The mean radius and inner probability of a valence electron in Hellmann's pseudopotential, for l = 0

One particle moves in the 3D continuum with H = −½∇² + V, where V = −1/r + 3 exp(−r)/r. Its lowest state with angular momentum l = 0 is ψ, with energy E₀. Enclose the mean radius ⟨r⟩ and the inner probability P that r < 9/2, using trial functions that are exp(−κr) times a polynomial of n terms. Bounds are rounded outwards. Widths are taken from the printed bounds; other table entries, intermediate steps and diagnostics use unrounded values.

The bound τ is rounded up, except where it multiplies another number. The table's energies E are rounded up too.

The core term is positive, so V ≥ −1/r, and the second l = 0 level is at least that Coulomb problem's, β = −1/8.

Take the radial trial function φ = (1 + 5r)g, with g = exp(−r/2). Averages over the density g²r² are [rᵏ exp(−μr)] = (1/2)(k + 2)!/(1 + μ)^(k + 3). Hφ = hg, with h = −11/(2r) − 1/8 − 5r/8 + (3/r + 15) exp(−r). The squared norm is 1 + 30 + 300 = 331, while [(1 + 5r)h] = −11/4 − 221/8 − 15/4 − 75/2 + 3/8 + 15/4 + 225/16 = −855/16 = −53.4375 and [h²] = 445/48 ≈ 9.27083. So E ≈ −0.16144, which before rounding leaves the variance σ² ≈ 0.0019448. By Temple and Eckart, φ's angle to ψ has tan θ ≤ τ = σ/(β − E) = 0.044100/0.036443 ≈ 1.2102.

A small angle alone does not bound an unbounded A. But expanding ⟨ψ|A|φ⟩ about either state shows that their means differ by at most τ(Δ + Δ_ψ), where Δ and Δ_ψ are the standard deviations of A in φ and ψ. For A = r, φ has ⟨A⟩ = 1623/331 ≈ 4.903 and ⟨A²⟩ = 9612/331, so Δ = 2.235. The gap limits ψ's spread: Aψ's excited part has the energy ½⟨A′²⟩, so Δ_ψ² ≤ ⟨A′²⟩/(2(β − E)) ≤ 3.705². So ⟨A⟩ ≤ 4.903 + 1.210×(2.235 + 3.705) ≈ 12.10. From below, A ≥ 0 is enough (Weinhold): ⟨A⟩ ≥ ⟨ψ|A|φ⟩²/4.903 ≥ (4.903 − 1.210×2.235)²/(4.903(1 + τ²)) ≈ 0.3999.

In φ, P = 1 − (489905/10592) exp(−9/2) ≈ 0.4862 = sin²(0.7716). A projector's angle changes by at most θ ≤ 0.8802, so P lies in [0.00, 1.00].

Each row takes the round κ with the least τ, in a range set by a numerical estimate of ⟨r⟩, with round coefficients up to n = 2 and Ritz vectors beyond, all evaluated in exact rationals. The times leave out the search:
n | κ | ms | E | σ | τ | ⟨r⟩ in φ | in ψ | P in φ | in ψ
1 | 1/4 | 0.4 | −0.135416 | 0.311 | 29.9 | 6.000 | [0, 317] | 0.3907 | [0.00, 1.00]
2 | 1/2 | 1 | −0.161442 | 0.0441 | 1.22 | 4.903 | [0.3, 12.1] | 0.4862 | [0.00, 1.00]
3 | 3/4 | 2 | −0.163090 | 0.0178 | 0.468 | 4.363 | [2.34, 6.89] | 0.5801 | [0.172, 0.931]
4 | no smaller τ found | – | – | – | – | – | – | – | –
6 | 3/5 | 6 | −0.163368 | 0.00246 | 0.0643 | 4.502 | [4.24, 4.86] | 0.5568 | [0.492, 0.620]
8 | 4/5 | 9 | −0.163372 | 0.00181 | 0.0472 | 4.501 | [4.31, 4.77] | 0.5567 | [0.509, 0.604]
12 | 3/4 | 23 | −0.163372 | 4.90×10⁻⁵ | 0.00128 | 4.501 | [4.496, 4.509] | 0.5567 | [0.5554, 0.5580]

The last intervals are 0.29% and 0.47% of their middles wide. Finite differences (uncertified) give ⟨r⟩ = 4.501 and P = 0.5567, and the rest of the spectrum from −0.0674, so β keeps 40% of the gap. The worked φ's true tan θ is 0.11, against 1.3. For ⟨r⟩, the true Δ_ψ is 1.91, against the last row's bound of 3.61.